Weighted clusters for the spin-1/2 ring-exchange model on the trellis lattice with centred squares, J = (1, 1, 1, 1), K = 0.05

Spins 1/2 sit on the infinite trellis lattice with centred squares. Its 2D cell has three sites (A1, A2, B), and A1(1,0) is A1 shifted by (1,0) cells. Each cell's nine bonds form four symmetry classes:
class 1, J₁ = 1: A1–A1(1,0), A2–A2(1,0) (making chains)
class 2, J₂ = 1: A1–A2(0,−1), A1–A2(1,−1) (making chains)
class 3, J₃ = 1: A1–A2 (making dimers)
class 4, J₄ = 1: A1–B, A1–B(1,0), A2–B, A2–B(1,0) (spokes, making one-dimensional strands)
H = Σ J Sᵢ·Sⱼ + K Σ R counts each bond once, with K = 0.05 and ħ = 1. Each cell has a term R on the ring A1–A1(1,0)–A2(1,0)–A2. It is the cyclic permutation of the four spins plus its inverse. Bound the ground-state energy per site, e.

Bounds are rounded outwards (lower ones down, upper ones up). Unless stated otherwise, gaps and percentages come from the printed numbers.

Let c₁, c₂, c₃, c₄ be the means of ⟨S·S⟩ over each class and r that of ⟨R⟩ over the rings. Then e = (2/3)c₁ + (2/3)c₂ + (1/3)c₃ + (4/3)c₄ + (1/60)r. One bond has S·S = −3/4, 1/4 at total spin 0, 1, with levels −0.75, 0.25. R lies between −2 and 2. Term by term, e ≥ −3 × 0.75 − (1/3) × 0.1 > −2.2834.

Any state bounds e from above. These repeat a unit along the given cell vectors, perhaps with commuting or disjoint gates on top, so that interval arithmetic can evaluate them on the infinite lattice.
optimized unit | repeated by | e ≤
twelve unentangled spins | (2,0) (1,−2) | −0.3314
one 12-site cluster | (2,0) (1,−2) | −0.4878
one 12-site cluster joined by three 4-site gates | (2,0) (1,−2) | −0.5051

For Anderson's cluster bound, spread one cell's total couplings, 2 for c₁, 2 for c₂, 1 for c₃, 4 for c₄ and 0.05 for r, over the matching terms in a cluster, to make an operator W. Averaged over its symmetry copies, ⟨W⟩ = 3e in the ground state, so e ≥ λ/3 for its lowest eigenvalue λ. The weights can be tuned, and other terms added with weights that cancel over equivalent places, since neither changes that average. These are five of 38 clusters tried with tuned weights, each the best trade-off of bound and simplicity in its size range, except IV, picked as a weaker contrast:
I, a triangle with five of its nine neighbours: A1, B, A1(−1,0), A2(0,−1), A2, A2(−1,0), B(1,0), B(−1,0)
II, A1 with its seven neighbours and two further sites: A1, A2, B, B(1,0), A1(1,0), A1(−1,0), A2(0,−1), A2(1,−1), A2(1,0), A2(−1,0)
III, a triangle with its nine neighbours and one further site: A1, A2, B, B(1,0), A1(−1,0), A2(−1,0), B(−1,0), A1(1,0), A2(1,0), A2(0,−1), A1(−1,1), A1(0,1), A2(1,−1)
IV, B with its four neighbours and eight further sites: B, A1, A2, A1(−1,0), A2(−1,0), B(1,0), B(−1,0), A2(0,−1), A1(−1,1), A1(1,0), A2(1,0), A1(−2,0), A2(−2,0)
V, a class-3 bond with its ten neighbours and four further sites: A1, A2, B, B(1,0), A1(1,0), A1(−1,0), A2(1,0), A2(−1,0), B(−1,0), B(2,0), A1(0,1), A2(0,−1), A1(−1,1), A2(1,−1), B(0,1), B(1,−1)

The table has certified lower bounds on e, with the number of free weights in brackets. The gap is from a row's best bound to the best trial state's energy, relative to 0.5093, that state's depth below the infinite-temperature energy 1/240.
cluster | sites | bonds by class | equal weights | tuned weights | added pair terms | added four-site terms | gap | seconds
I | 8 | 2+2+2+8 | −0.7830 | −0.6920 (4) | −0.6891 (5) | −0.6808 (29) | 34% | 0.3
II | 10 | 5+4+3+8 | −0.7226 | −0.6128 (7) | −0.6019 (11) | −0.5905 (76) | 17% | 2
III | 13 | 6+8+3+10 | −0.7130 | −0.5921 (12) | −0.5851 (25) | not run | 16% | 2
IV | 13 | 6+4+4+12 | −0.7302 | −0.6300 (5) | −0.6273 (7) | not run | 24% | 1
V | 16 | 6+8+3+16 | −0.6408 | −0.5881 (6) | −0.5823 (12) | not run | 15% | 20
On V, tuned weights close 39% of the gap from −0.6408 and added pair terms 4.3%. The 10 sites of II beat the 13 of IV by 0.0368.

Number the sites of III from 1 to 13. Each row's terms share its weight evenly.
for | terms | equal weight | mean in a ground state of that W | tuned weight
c₁ | 1–5, 2–6 | 2/3 | −0.121 | 0.978
c₁ | 1–8, 2–9 | 2/3 | −0.222 | 0.815
c₁ | 10–13, 11–12 | 2/3 | −0.650 | 0.207
c₂ | 1–10, 2–11 | 0.5 | −0.022 | 0.788
c₂ | 1–13, 2–12 | 0.5 | −0.009 | 0.741
c₂ | 5–10, 6–11 | 0.5 | −0.156 | 0.271
c₂ | 8–13, 9–12 | 0.5 | −0.229 | 0.2
c₃ | 1–2 | 1/3 | −0.344 | 0.812
c₃ | 5–6 | 1/3 | 0.171 | 0.2
c₃ | 8–9 | 1/3 | −0.083 | −0.012
c₄ | 1–3, 2–3 | 0.8 | −0.037 | 1.452
c₄ | 1–4, 2–4 | 0.8 | −0.162 | 1.278
c₄ | 3–5, 3–6 | 0.8 | −0.448 | 0.623
c₄ | 4–8, 4–9 | 0.8 | −0.323 | 0.371
c₄ | 5–7, 6–7 | 0.8 | −0.436 | 0.276
r | 5–1–2–6 | 0.025 | −0.700 | 0.021
r | 1–8–9–2 | 0.025 | −1.612 | 0.029
Equal weights let c₄ be −0.448 on 3–5 but −0.037 on the equivalent 1–3. Tuning gives these two terms the weights 0.31 and 0.73, and both means become −0.239 in a mixture of the tuned W's lowest states. For total Sᶻ = 1/2, 3/2, 5/2, 7/2, 9/2, W's lowest levels are −1.7765, −1.7765, −1.7626, −1.7011, −1.3795, and no other sector goes below the least of them. With these rounded weights, interval Cholesky factorization proves W ≥ −1.7766, so e ≥ −0.5922. The table's −0.5921 comes from a separate certificate, with the weights tuned to seven decimals.

That optimum still tells apart operators that the lattice makes equivalent. Added terms equalize the sets (a), (b) and (c) in turn, each the best of up to four tried, using six of the 13 further free weights.
set | added terms | mean just before its turn | weight
(a) | S·S on 1–11, 2–10 | 0.001 | 0.074
(a) | S·S on 1–12, 2–13 | 0.017 | 0.107
(a) | S·S on 5–11, 6–10 | −0.113 | −0.06
(a) | S·S on 8–12, 9–13 | −0.181 | −0.121
(b) | S·S on 3–4 | 0.169 | 0.051
(b) | S·S on 3–7 | 0.110 | −0.051
(c) | S·S on 3–12, 3–13 | 0.091 | −0.029
(c) | S·S on 4–10, 4–11 | 0.099 | 0.004
(c) | S·S on 7–10, 7–11 | 0.124 | 0.025
The 17 earlier weights are now 0.985, 0.807, 0.208, 0.808, 0.798, 0.247, 0.147, 0.909, 0.107, −0.016, 1.439, 1.363, 0.546, 0.457, 0.195, 0.024, 0.026. With this rounding, W ≥ −1.7561, so e ≥ −0.5854, a gain of 0.0068. With unrounded weights, the three steps bring 92%, 5% and 3% of the gain. The table's −0.5851 comes from a separate certificate, with all 25 free weights tuned to seven decimals.

The best lower bound is the table's entry for V with added pair terms, whose certificate isn't printed. So −0.5823 ≤ e ≤ −0.5051, which is 0.1737 to 0.2509 below the unentangled state's −0.3314. Diagonalizing 18 sites with periods (3,0) (1,−2) gives an uncertified −0.5452.
uncertified mean | optimum of cluster V | best trial state | difference × coefficient in e
c₁ | −0.1405 | −0.1350 | 0.0037
c₂ | −0.1714 | −0.0750 | 0.0643
c₃ | −0.1520 | −0.1968 | −0.0149
c₄ | −0.2334 | −0.2147 | 0.0249
r | −0.7439 | −0.7941 | −0.0008
The last column adds up to 0.0772, which is cluster V's gap.

Retuning cluster III, without added terms, at other values of K gives these bounds, beside some of its uncertified means:
K | e ≥ | r
−0.55 | −0.8182 | 1.85
−0.35 | −0.6984 | 1.72
−0.15 | −0.5984 | 1.12
0.25 | −0.6597 | −1.17
0.45 | −0.7433 | −1.33
0.85 | −0.9326 | −1.49
Used as a trial state at another K, the original ground state has energy e + ((1/3)r)(K − 0.05), which can't be below that row's bound. Since e ≤ −0.5051, K = 0.85 gives r ≥ (−0.9326 + 0.5051)/(4/15) ≥ −1.604 and K = −0.15 gives r ≤ (−0.5984 + 0.5051)/(−1/15) ≤ 1.400.